Testing whether energies add for a hindered plane rotor

(a) A plane rotor has H = −d²/dθ² + V with V = (1/4) cos 2θ + 4 cos 4θ, on 2π-periodic functions and in units of its rotational constant. E₀ is its lowest energy. The ground state has no node, so work among states even in θ. With c = cos θ ∈ [−1, 1], V = 32c⁴ − 63c²/2 + 15/4. Let e₁ and e₂ be the corresponding energies with V replaced by V₁ = −63c²/2 and by V₂ = 32c⁴ + 15/4. Prove or refute the claim E₀ ≥ e₁ + e₂.
(b) As in (a), with V = 9 cos 2θ + 4 cos 4θ (which becomes 32c⁴ − 14c² − 5), V₁ = 32c⁴ and V₂ = −14c² − 5.

Bounds are rounded outwards (lower ones down, upper ones up). Percentages and bounds on e₁ + e₂ come from the rounded numbers as printed.

(a) Adding the two Hamiltonians counts the kinetic energy twice, so the claim is not automatic. For real W(θ), integrating ‖ψ′ + Wψ‖² by parts gives H = A†A + U, with A = d/dθ + W and U = V + W′ − W². As A†A ≥ 0, H ≥ inf U, and a number lies under U if the difference can be written with no negative term.

For V₁. Take ψ = 1 − 20c²/3 + 40c⁴, so that ψ′ = (40c/3 − 160c³) sin θ. Averaging over the normalized measure, ⟨cⁿ⁺²⟩/⟨cⁿ⟩ = (n + 1)/(n + 2) and odd moments vanish, so ⟨c²⟩ = 1/2, ⟨c⁴⟩ = 3/8, ⟨c⁶⟩ = 5/16, ⟨c⁸⟩ = 35/128 and ⟨c¹⁰⟩ = 63/256. Then
  norm = ⟨1600c⁸ − 1600c⁶/3 + 1120c⁴/9 − 40c²/3 + 1⟩ = 875/2 − 500/3 + 140/3 − 20/3 + 1 = 1871/6
  kinetic = ⟨−25600c⁸ + 89600c⁶/3 − 40000c⁴/9 + 1600c²/9⟩ = −7000 + 28000/3 − 5000/3 + 800/9 = 6800/9
  potential = ⟨−50400c¹⁰ + 16800c⁸ − 3920c⁶ + 420c⁴ − 63c²/2⟩ = −99225/8 + 18375/4 − 1225 + 315/2 − 63/4 = −71141/8
and e₁ ≤ (6800/9 − 71141/8)/(1871/6) < −26.09.

For V₂. Take ψ = 1 − c², so that ψ′ = 2c sin θ. Averaging over the normalized measure, ⟨cⁿ⁺²⟩/⟨cⁿ⟩ = (n + 1)/(n + 2) and odd moments vanish, so ⟨c²⟩ = 1/2, ⟨c⁴⟩ = 3/8, ⟨c⁶⟩ = 5/16 and ⟨c⁸⟩ = 35/128. Then
  norm = ⟨c⁴ − 2c² + 1⟩ = 3/8 − 1 + 1 = 3/8
  kinetic = ⟨−4c⁴ + 4c²⟩ = −3/2 + 2 = 1/2
  potential = ⟨32c⁸ − 64c⁶ + 143c⁴/4 − 15c²/2 + 15/4⟩ = 35/4 − 20 + 429/32 − 15/4 + 15/4 = 69/32
and e₂ ≤ (1/2 + 69/32)/(3/8) = 85/12 < 7.09.

For V. With W = ac³ sin θ, U = a²c⁸ − a²c⁶ + (4a + 32)c⁴ − (3a + 63/2)c² + 15/4, and inf U is largest near a = −2.47. For W = −2c³ sin θ,
  W′ = 6c² − 8c⁴ and W² = 4c⁶ − 4c⁸
  U = 4c⁸ − 4c⁶ + 24c⁴ − 51c²/2 + 15/4
  U + 27/8 = 4c⁸ − 4c⁶ + 24c⁴ − 51c²/2 + 57/8 = 4c⁴(c² − 1/2)² + 23(c² − 51/92)² + 21/368 ≥ 0
so E₀ ≥ −27/8 > −3.38.

So e₁ + e₂ ≤ −19.00 < −3.38 ≤ E₀, and the claim is true here. Numerically (uncertified) e₁ ≈ −26.151, e₂ ≈ 6.729 and E₀ ≈ −0.491, so the sum is off by 539% of the zero-point energy (3.51).

(b) For V₁. Take ψ = 1 − c², so that ψ′ = 2c sin θ. Averaging over the normalized measure, ⟨cⁿ⁺²⟩/⟨cⁿ⟩ = (n + 1)/(n + 2) and odd moments vanish, so ⟨c²⟩ = 1/2, ⟨c⁴⟩ = 3/8, ⟨c⁶⟩ = 5/16 and ⟨c⁸⟩ = 35/128. Then
  norm = ⟨c⁴ − 2c² + 1⟩ = 3/8 − 1 + 1 = 3/8
  kinetic = ⟨−4c⁴ + 4c²⟩ = −3/2 + 2 = 1/2
  potential = ⟨32c⁸ − 64c⁶ + 32c⁴⟩ = 35/4 − 20 + 12 = 3/4
and e₁ ≤ (1/2 + 3/4)/(3/8) = 10/3 < 3.34.

For V₂. Take ψ = 1 + 40c², so that ψ′ = −80c sin θ. Averaging over the normalized measure, ⟨cⁿ⁺²⟩/⟨cⁿ⟩ = (n + 1)/(n + 2) and odd moments vanish, so ⟨c²⟩ = 1/2, ⟨c⁴⟩ = 3/8 and ⟨c⁶⟩ = 5/16. Then
  norm = ⟨1600c⁴ + 80c² + 1⟩ = 600 + 40 + 1 = 641
  kinetic = ⟨−6400c⁴ + 6400c²⟩ = −2400 + 3200 = 800
  potential = ⟨−22400c⁶ − 9120c⁴ − 414c² − 5⟩ = −7000 − 3420 − 207 − 5 = −10632
and e₂ ≤ (800 − 10632)/641 = −9832/641 < −15.33.

For V. With W = ac³ sin θ, U = a²c⁸ − a²c⁶ + (4a + 32)c⁴ − (3a + 14)c² − 5, and inf U is largest near a = −8.25. For W = −8c³ sin θ,
  W′ = 24c² − 32c⁴ and W² = 64c⁶ − 64c⁸
  U = 64c⁸ − 64c⁶ + 10c² − 5
  U + 5 = 64c⁸ − 64c⁶ + 10c² = c²(c² − 2/3)²(64c² + 64/3) + 14c²/27 ≥ 0
so E₀ ≥ −5.

So e₁ + e₂ ≤ −11.99 < −5.00 ≤ E₀, and the claim is true here. Numerically (uncertified) e₁ ≈ 2.979, e₂ ≈ −15.546 and E₀ ≈ −4.065, so the sum is off by 344% of the zero-point energy (2.47).